Grand potential of free fermions on a three-dimensional net with coordination 3, 5 and 6 at T = 1/2

The infinite net has sites A, B and C in each cell (r₁,r₂,r₃). The bonds are A–B(1,0,0), A–C, A–C(0,0,−1), B–B(0,1,0), B–B(0,0,1), B–C, C–C(0,0,1) and their translates, where a bare letter means cell 0. Spinless fermions hop with the one-particle matrix h, whose elements are −1 on every bond, with site energies −1 on A, C and 1 on B measured from the chemical potential. With Boltzmann's constant 1, bound W = −1/6 − T ln 2 − Ω, where Ω is the grand potential per site.

Bounds are rounded outwards (lower ones down, upper ones up), and the gaps between them come from the printed numbers.

Over h's eigenvalues ε, Ω = ⟨ε⟩/2 − T⟨ln 2cosh(ε/2T)⟩. So W is the mean of g(x) = (1/2) ln cosh(√x) over the spectrum of x = h². As a sum of T ln(1 + x/ν²) over Matsubara frequencies ν, g has derivatives of alternating sign. The absolute entries of h map the site weights (2, 5, 3) to (13, 30, 18), at most 13/2 times as much, so x ≤ 169/4.

Summing the squares in a row of hᵏ gives the diagonal of h²ᵏ.
At A, h²: 4×1² = 4; h⁴: 4² + 2×3² + 11×1² = 45; h⁶: 2×13² + 10² + 9² + 2×6² + 2×5² + 2×3² + 8×2² + 23×1² = 714; h⁸: 2×50² + 45² + 2×28² + 2×24² + 2×22² + 2×18² + 2×17² + 16² + 2×8² + 2×7² + 2×6² + 6×4² + 28×3² + 15×2² + 28×1² = 12929.
At B, h²: 7×1² = 7; h⁴: 7² + 10×2² + 14×1² = 103; h⁶: 2×17² + 2×16² + 15² + 13² + 9² + 4×6² + 22×3² + 8×2² + 28×1² = 1967; h⁸: 103² + 4×50² + 2×48² + 2×46² + 2×39² + 2×31² + 2×28² + 2×23² + 2×22² + 4×18² + 2×17² + 8×12² + 13×6² + 18×4² + 46×3² + 12×2² + 22×1² = 42273.
At C, h²: 6×1² = 6; h⁴: 6² + 4×3² + 2×2² + 9×1² = 89; h⁶: 18² + 2×16² + 3×13² + 4×5² + 8×3² + 4×2² + 23×1² = 1554; h⁸: 89² + 2×58² + 2×50² + 2×39² + 2×31² + 2×28² + 2×23² + 2×18² + 16² + 4×7² + 7×6² + 4×5² + 12×4² + 26×3² + 7×2² + 26×1² = 29171.

For k = 0, 1, …, the moments mₖ = ⟨xᵏ⟩ begin 1, 17/3, 79, 4235/3, 84373/3, 1792247/3, 13279545, 305820705. The means of (169/4 − x)xᵏ begin 439/12, 1925/12, 23113/12, 378223/12, 7090049/12, 143535203/12.

A Gauss, Radau or Lobatto rule replaces the spectrum by a few weighted nodes with the same moments up to order K, fixing none, one or both ends of x's range as nodes. The others are the roots of a polynomial that is orthogonal under the weight which vanishes at those ends. The rule integrates a Hermite interpolant of g, whose remainder has one sign, so rules with a node at 0 give lower bounds and the others upper bounds.
K = 1: Lobatto gives (439/507) g(0) + (68/507) g(169/4), so W ≥ 0.389.
   Gauss gives g(17/3), so W ≤ 0.848.
K = 2: Radau gives (422/711) g(0) + (289/711) g(237/17), so W ≥ 0.618.
   Radau gives 0.96615 g(1925/439) + 0.033849 g(169/4) ≈ 0.6840 + 0.0983, so W ≤ 0.783.
K = 3: Lobatto gives 0.5497 g(0) + 0.441769 g(12.0068) + 0.008579 g(169/4) ≈ 0 + 0.612 + 0.025, so W ≥ 0.637.
   Gauss, from the roots of 211x² − 4338x + 7913, gives 0.7794 g(2.023) + 0.22064 g(18.536) ≈ 0.306 + 0.399, so W ≤ 0.705.
K = 4: Radau, from the roots of 7913x² − 215323x + 1030588, gives 0.4226 g(0) + 0.43643 g(6.198) + 0.14094 g(21.01) ≈ 0 + 0.3935 + 0.2742, so W ≥ 0.667.
   Radau, from the roots of 3220491x² − 60773686x + 96934253, gives 0.7490 g(1.759) + 0.2489 g(17.11) + 0.002126 g(169/4) ≈ 0.263 + 0.429 + 0.006, so W ≤ 0.698.
K = 5: Lobatto, from the roots of x² − 25.308x + 107.39, gives 0.3956 g(0) + 0.4396 g(5.392) + 0.16425 g(19.916) + 0.0005998 g(169/4) ≈ 0 + 0.3601 + 0.3096 + 0.0017, so W ≥ 0.671.
   Gauss, from the roots of 653327x³ − 22832799x² + 189014608x − 189571606, gives 0.64847 g(1.160) + 0.26197 g(10.95) + 0.089557 g(22.84) ≈ 0.160 + 0.343 + 0.183, so W ≤ 0.686.

Gaps are relative to the last row's midpoint, W ≈ 0.680, and some odd K are skipped.
K | W ≥ | W ≤ | gap/W
6 | 0.6769 | 0.6842 | 1.1%
7 | 0.6776 | 0.6813 | 0.54%
8 | 0.6790 | 0.6809 | 0.28%
10 | 0.67955 | 0.68003 | 0.071%
12 | 0.67969 | 0.67983 | 0.021%
14 | 0.679737 | 0.679773 | 0.0053%
These rules and 14 exact moments took 0.4 s. The high-temperature series begins 17/12 − 79/24 + 847/54 − 1434341/15120 ≈ −81.05, with growing terms. At K = 8, knowing only x ≤ 169/2 gives W ≤ 0.6811, and having no ceiling W ≤ 0.6813, which multiply the gap by 1.1 and 1.2.

Now reverse the hopping's sign on the B–B(0,0,1) and B–C bonds.
At A, h²: 4×1² = 4; h⁴: 4² + 2×3² + 11×1² = 45; h⁶: 2×13² + 10² + 9² + 2×5² + 2×4² + 6×2² + 25×1² = 650.
At B, h²: 7×1² = 7; h⁴: 7² + 8×2² + 14×1² = 95; h⁶: 2×16² + 3×15² + 2×9² + 4×6² + 14×3² + 6×2² + 36×1² = 1679.
At C, h²: 6×1² = 6; h⁴: 6² + 4×3² + 9×1² = 81; h⁶: 18² + 2×14² + 2×13² + 9² + 4×5² + 2×3² + 29×1² = 1282.
The moments become 1, 17/3, 221/3, 3611/3, 66389/3, 1318207/3, …, first differing at m₂. With the same K for both models, it takes K = 6 to prove that this lowers Ω, by W ≥ 0.6844 against the old bound, W ≤ 0.6842.